Proving the ground-state spin of a seven-site cluster with 13 bonds as a site energy varies

The seven sites have one orbital each, and the 13 bonds are 1–2–3–4–5–6, 1–3, 1–5, 1–7, 2–5, 2–7, 3–6, 3–7 and 4–6. The Hamiltonian is H = −Σ tᵢⱼhᵢⱼ + U Σ nᵢ↑nᵢ↓, where hᵢⱼ = Σσ (c†ᵢσ cⱼσ + h.c.) hops along a bond. The hopping tᵢⱼ is −0.3 on 3–7, and −1 on the other bonds, with U = 4.

Let H(λ) be this Hamiltonian with the energy of site 5 lowered by λ. E(S) is the finite model's lowest energy with eight electrons and total spin S. Which spin is lowest at each point of 2 ≤ λ ≤ 6?

Lower bounds are rounded down, intervals where the spin is proved are rounded inwards, and those that contain a crossing outwards. Percentages come from the printed intervals.

Values on a grid prove nothing in between, but each E is a minimum of functions linear in λ, and so is concave. It therefore lies above the chord through any two lower bounds, between their points, and below the straight line ⟨H(λ)⟩ of any one trial state, whose slope is that state's occupation of the shifted sites, with a minus sign. The lower bounds below come from verified Cholesky factorizations (the numbers of multiplets are 490 for S = 0 and 588 for S = 1; 1.1 s in all), and the lines from the lowest state at each point, rounded upwards.

λ | E(0) ≥ | line above E(0) | E(1) ≥ | line above E(1) | other spins ≥
2 | −5.1128 | −2.2141 − 1.4492λ | −5.1661 | −2.3129 − 1.4265λ | −3.7517
2.49 | −5.8451 | −2.015 − 1.5381λ | −5.8860 | −2.1235 − 1.511λ | −4.4876
3 | −6.6506 | −1.7946 − 1.6186λ | −6.6775 | −1.9037 − 1.5912λ | −5.2955
3.5 | −7.4768 | −1.5828 − 1.6839λ | −7.4905 | −1.6844 − 1.6588λ | −6.1237
3.8 | −7.9871 | −1.4622 − 1.717λ | −7.9936 | −1.5568 − 1.6938λ | −6.6476
3.9 | −8.1593 | −1.4234 − 1.7271λ | −8.1635 | −1.5154 − 1.7046λ | −6.8347
4 | −8.3418 | −0.9901 − 1.8378λ | −8.3345 | −1.4746 − 1.7149λ | −7.0222
6 | −12.1024 | −0.6336 − 1.9114λ | −11.9192 | −0.8153 − 1.8506λ | −10.8343

The lines above E(0) from λ = 4 and 6 meet at λ ≈ 4.84375, at a height of −9.8919. The nearest rival chord, under E(1), is at −9.8468 there and clears both ends too, so S = 0 on that whole interval. Between λ = 3.9 and 4, the chord under E(0) minus the line −1.5154 − 1.7046λ above E(1) goes from 0.00404 to −0.0080, which gives S = 1 from 3.9 up to 3.933. Between λ = 4 and 3.9, the chord under E(1) minus the line −0.9901 − 1.8378λ above E(0) goes from 0.0068 to −0.00598, which gives S = 0 from 4 down to 3.947. The points were chosen one at a time, each near the middle of a long stretch that was still open. Using every interval's chords and the lines from its two ends, they decide this much:

point added | proved | share of the range left open
2 and 6 | S = 1 on (2, 2.16); S = 0 on (5.19, 6) | 76%
4 | S = 1 on (2, 2.28); S = 0 on (3.98, 6) | 43%
3 | S = 1 on (2, 2.47) and (2.5, 3.26); S = 0 on (3.97, 6) | 19%
3.5 | S = 1 on (2, 2.47) and (2.5, 3.68); S = 0 on (3.96, 6) | 7.8%
3.8 | S = 1 on (2, 2.47) and (2.5, 3.87); S = 0 on (3.95, 6) | 2.8%
3.9 | S = 1 on (2, 2.477) and (2.5, 3.933); S = 0 on (3.947, 6) | 0.93%
2.49 | S = 1 on (2, 3.933); S = 0 on (3.947, 6) | 0.35%

The triplet and the singlet cross somewhere in 3.933 ≤ λ ≤ 3.947. At λ = 3.9 their lines' slopes are −1.7046 and −1.7271, so raising λ favours the singlet.